Free energy of a spin-1/2 Heisenberg cluster of seven sites

Quantum spins a, b, c, d, e, f, g of size 1/2 have H = ΣJ S·S′ = 2 (a·c + b·c + b·e + c·f + e·f) + b·d + c·d + d·e + d·f + d·g. With ħ and Boltzmann's constant 1, bound F = −T ln Z at T = 2.

Bounds are rounded outwards (lower ones down, upper ones up), and the gaps between them come from the printed numbers.

There are 2⁷ = 128 states. With X = S(S + 1) = 3/4, the means mₙ of Hⁿ over them are m₁ = 0, m₂ = ΣJ²XX′/3 = (5×4×(3/4)² + 5×(3/4)²)/3 = 75/16 and, with four triangles, bcd, bde, cdf and def, m₃ = (2/3)ΣΠ(JX) − ΣJ³XX′/6 = (2/3)(4×27/32) − (405/16)/6 = −63/32. Exact integer traces give the next ones as 14493/256, −17715/256, 3715047/4096, −16380525/8192.

Adding angular momenta, 2 c·(a + b + f) ≥ −5/2, d·(b + c + e + f + g) ≥ −7/4 and 2 e·(b + f) ≥ −2, so H ≥ −25/4. Parallel spins give the ceiling 15/4.

Z/128 is the mean over the spectrum of φ(x) = exp(−(1/2)x), whose derivatives alternate in sign. A Gauss, Radau or Lobatto rule replaces the spectrum by a few weighted nodes with the same first K moments. It fixes none, one or both of those two ends as nodes, and the others are the roots of an orthogonal polynomial. By Hermite's remainder it overestimates Z if it has a node at −25/4, and otherwise underestimates it.
K = 2: Radau gives (3/28) φ(−25/4) + (25/28) φ(3/4) ≈ 2.4386 + 0.6137, so F ≥ −11.936.
   Radau gives (3/4) φ(−5/4) + (1/4) φ(15/4) ≈ 1.4012 + 0.0383, so F ≤ −10.432.
K = 3: Lobatto gives (73/1528) φ(−25/4) + 0.7663 φ(−13/25) + (635/3416) φ(15/4) ≈ 1.087 + 0.994 + 0.029, so F ≥ −11.198.
   Gauss, from the roots of 400x² + 168x − 1875, gives 0.45173 φ(−2.3852) + 0.5483 φ(1.965) ≈ 1.489 + 0.205, so F ≤ −10.758.
K = 4: Radau, from the roots of 400x² − 400x − 1449, gives (213/8338) φ(−25/4) + 0.5705 φ((10 − √1549)/20) + 0.4040 φ((10 + √1549)/20) ≈ 0.581 + 1.188 + 0.118, so F ≥ −10.975.
   Radau, from the roots of 5840x² + 16880x − 9341, gives 0.23672 φ(−3.3656) + 0.6308 φ(0.4752) + 0.1325 φ(15/4) ≈ 1.2737 + 0.4974 + 0.0203, so F ≤ −10.870.
K = 5: Lobatto, from the roots of 453136x² + 752872x − 1014361, gives 0.012724 φ(−25/4) + 0.32887 φ(−2.5421) + 0.54140 φ(0.88060) + 0.11701 φ(15/4) ≈ 0.2896 + 1.1723 + 0.3486 + 0.0179, so F ≥ −10.911.
   Gauss, from the roots of x³ + 1.070x² − 11.63x − 3.049, gives 0.1558 φ(−3.871) + 0.5968 φ(−0.2575) + 0.2474 φ(3.058) ≈ 1.079 + 0.679 + 0.054, so F ≤ −10.892.
K = 6: Radau, from the roots of x³ − 0.20772x² − 10.350x + 1.5813, gives 0.0073186 φ(−25/4) + 0.2201 φ(−3.191) + 0.56880 φ(0.1527) + 0.20374 φ(3.246) ≈ 0.167 + 1.085 + 0.527 + 0.040, so F ≥ −10.901.
   Radau, from the roots of x³ + 3.838x² − 3.628x − 7.476, gives 0.1017 φ(−4.278) + 0.4420 φ(−1.120) + 0.3565 φ(1.560) + 0.09982 φ(15/4) ≈ 0.864 + 0.774 + 0.163 + 0.015, so F ≤ −10.897.

Twenty traces took <0.01 s. Gaps are relative to −T ln 128 − F, which is 1.19 at the last row's midpoint.
K | F ≥ | F ≤ | gap
6 | −10.9009 | −10.8977 | 0.27%
7 | −10.89902 | −10.89856 | 0.039%
8 | −10.898740 | −10.898684 | 0.0047%
9 | −10.8987073 | −10.8987007 | 0.00055%
10 | −10.89870405 | −10.89870331 | 6.2×10⁻⁵%
For the lower bound at K = 6, the bond-by-bond floor −45/4 gives −10.9083, and the floor −5.21 from a certified diagonalization gives −10.8997.

The susceptibility has χT = tr M²e^(−H/T)/Z, with M = ΣSᶻ. The same rules bound that trace, on the spectrum weighted by M², and it is divided by the opposite bound on Z. The mean of M² over all states is ΣX/3 = 7/4, that of M²H is (2/9)ΣJXX′ = 15/8, and higher powers of H give 633/64, 81/4, 116547/1024, 489505/2048. With K = 12:
T | F ≥ | F ≤ | χT ≥ | χT ≤
8 | −39.114 | −39.113 | 1.529 | 1.530
4 | −20.008 | −20.007 | 1.338 | 1.339
2 | −10.899 | −10.898 | 1.041 | 1.042
1 | −7.049 | −7.048 | 0.703 | 0.704
1/2 | −5.754 | −5.751 | 0.432 | 0.440